Two electrons on a ring with two barriers

Two electrons (ħ = m = 1) move in the continuum on a ring of circumference 4, with −2 ≤ x ≤ 2, in the potential v(x) = 2χ[−1.25, −0.75] + 0.5χ[0.5, 1.5], where χ is 1 on its interval and 0 elsewhere. They have the softened Coulomb repulsion w(r) = 1/√(r² + 1) along the chord r = (4/π)|sin(πΔx/4)|. E is the lowest singlet without flux. What does a flux Φ of half a quantum do?

Bounds, including those on w and one-electron levels, are rounded outwards (lower ones down, upper ones up). Tabulated gaps come from the printed numbers.

The lowest one-electron levels are:
Φ | orbital | free wavenumber | energy to first order in v | certified at least
0 | 1 | 0 | 0 + 0.375 | 0.317
0 | 2, 3 | ±(1/2)π | 1.234 + 0.375 ± 0.305 | 1.301, 1.876
½ | 1, 2 | ±(1/4)π | 0.308 + 0.375 ± 0.131 | 0.536, 0.711
Dropping w gives E ≥ 2 × 0.317 = 0.634, and w ≥ w(4/π) ≥ 0.617 raises that to 1.251.

A preliminary trial state gives E ≤ 1.41. Bazley's inequality w ≥ P[P(w + c)⁻¹P]⁻¹P − c holds for any projection P and shift c > 0. If P keeps the orbital products with energy under the cutoff 1.41 + c, all others stay at or above 1.41, and a finite matrix gives the bound. For the orbitals (1,1) alone, ⟨w⟩ ≈ 0.778 would become 1/0.6821 − 0.7 ≈ 0.766 at c = 0.7. The cutoff 2.11 keeps (1,1) and (1,2), where 1/(w + 0.7) ≈ [[0.682, 0], [0, 0.637]]. From unrounded entries and orbital energies, H becomes [[1.4019, 0], [0, 2.4885]], which gives 1.401. The final trial state's main configurations in the first eight orbitals have these uncertified weights.
orbitals | energy | in that matrix's lowest state | in the final trial state
(1,1) | 2 × 0.317 = 0.634 | 1.0000 | 0.9966
(2,2) | 2 × 1.301 = 2.602 | left out | 0.0026
(3,3) | 2 × 1.876 = 3.752 | left out | 0.0007
all others | – | under 0.0005 | 0.0001

Rayleigh–Ritz gives upper bounds, and gaps are relative to w's effect, 0.772.
c | cutoff | states | lower | upper | gap | time
0.7 | 2.11 | 2 | 1.401 | 1.414 | 1.7% | 30 ms
3 | 4.41 | 6 | 1.40605 | 1.40623 | 0.023% | 30 ms
10 | 11.41 | 15 | 1.406126 | 1.406176 | 0.0065% | 30 ms
30 | 31.41 | 38 | 1.406127 | 1.406173 | 0.0060% | 40 ms
So 1.406127 ≤ E ≤ 1.406173. Even without w, the enclosures of the orbital energies would leave a gap of 4.4×10⁻⁵. The trial state has ⟨w⟩ ≈ 0.763 and largest natural occupations 1.994, 0.005, 0.001, under 0.001.

The same method encloses the other states.
state | bound without w | main orbitals and weight | lower | upper | minus E
lowest triplet at Φ = 0 | 1.618 | (1,2), over 99% | 2.293099 | 2.293132 | [0.886926, 0.887005]
lowest singlet at Φ = ½ | 1.072 | (1,1), 96% | 1.864997 | 1.865013 | [0.458824, 0.458886]
lowest triplet at Φ = ½ | 1.247 | (1,2), over 99% | 1.927241 | 1.927291 | [0.521068, 0.521164]
The flux raises the ground state by between 0.458824 and 0.458886. The ground state is a singlet at both fluxes.

Other repulsions give:
w | ground state at Φ = 0 | at Φ = ½ | shift
0.1/√(r² + 1) | singlet [0.71351, 0.71356] | singlet [1.15451, 1.15453] | [0.44095, 0.44102]
0.25/√(r² + 1) | singlet [0.82979, 0.82984] | singlet [1.27492, 1.27494] | [0.44508, 0.44515]
0.5/√(r² + 1) | singlet [1.02283, 1.02289] | singlet [1.47382, 1.47385] | [0.45093, 0.45102]
1.5/√(r² + 1) | singlet [1.78575, 1.78581] | singlet [2.24776, 2.24779] | [0.46195, 0.46204]